Two electrons in a triple well, in one dimension

Two electrons (ħ = m = 1) move in the continuum on the whole line, in the potential v(x) = −2.5/cosh²(x + 2.5) − 2/cosh²(x) − 2/cosh²(x − 2.5). They have the softened Coulomb repulsion w(r) = 1/√(r² + 0.25). E is the lowest singlet, and E′ the lowest triplet.

Bounds, including those on v and orbital energies, are rounded outwards (lower ones down, upper ones up). Gaps come from the printed numbers.

Cutting the line at ±7 with Neumann conditions can only lower E, and v ≥ −0.002 outside. With one or two electrons out there, their repulsion dropped and the rest bounded as below, the energy is at least −1.763 − 0.002 = −1.765 or −2 × 0.002 = −0.004. So a lower bound for |x| < 7 holds on the whole line, up to −1.765.

Inside the cuts, orbitals 1 to 5 have energies of at least −1.763, −1.484, −1.204, −0.480, −0.132. Dropping w gives E ≥ −2 × 1.763 = −3.526.

A preliminary trial state gives E ≤ −2.94. Bazley's inequality w ≥ P[P(w + c)⁻¹P]⁻¹P − c holds for any projection P and shift c > 0. If P keeps the orbital products with energy under the cutoff −2.94 + c, all others stay at or above −2.94, and a finite matrix gives the bound. For the orbitals (1,1) alone, ⟨w⟩ ≈ 1.074 would become 1/0.7243 − 0.5 ≈ 0.881 at c = 0.5. The cutoff −2.44 keeps five singlets and gives −2.950. The best trial state's main configurations in the first eight orbitals have these uncertified weights.
orbitals | energy | in that matrix's lowest state | in the best trial state
(1,2) | −1.763 − 1.484 = −3.247 | 0.5605 | 0.5653
(1,1) | −2 × 1.763 = −3.526 | 0.2420 | 0.2310
(1,3) | −1.763 − 1.204 = −2.967 | 0.1177 | 0.1220
(2,2) | −2 × 1.484 = −2.968 | 0.0774 | 0.0774
(2,3) | −1.484 − 1.204 = −2.688 | 0.0024 | 0.0022
(1,4) | −1.763 − 0.480 = −2.243 | left out | 0.0012
(1,5) | −1.763 − 0.132 = −1.895 | left out | 0.0002
all others | – | under 0.0005 | 0.0007

Rayleigh–Ritz with walls at ±7 gives upper bounds, and gaps are relative to w's effect, 0.578.
c | cutoff | Neumann states | lower | upper | gap | time
0.5 | −2.44 | 5 | −2.9500 | −2.9452 | 0.83% | 50 ms
1.5 | −1.44 | 13 | −2.94873 | −2.94800 | 0.13% | 50 ms
3 | 0.06 | 36 | −2.94855 | −2.94837 | 0.031% | 50 ms
10 | 7.06 | 155 | −2.948487 | −2.948468 | 0.0033% | 0.10 s
So −2.948487 ≤ E ≤ −2.948468. Removing one electron leaves one electron in [−1.76279, −1.76278], costing 1.185678 to 1.185707.

The same method encloses the other state.
state | bound without w (inside the cuts) | main orbitals and weight | lower | upper | minus E
lowest triplet | −3.247 | (1,2), 89% | −2.936848 | −2.936832 | [0.011620, 0.011655]

Other repulsions give:
w | E | E′ − E
0.1/√(r² + 0.25) | [−3.42275, −3.42274] | [0.21208, 0.21210]
0.25/√(r² + 0.25) | [−3.28992, −3.28991] | [0.12989, 0.12992]
0.5/√(r² + 0.25) | [−3.13353, −3.13351] | [0.05285, 0.05288]
1.5/√(r² + 0.25) | [−2.81006, −2.81004] | [0.00352, 0.00356]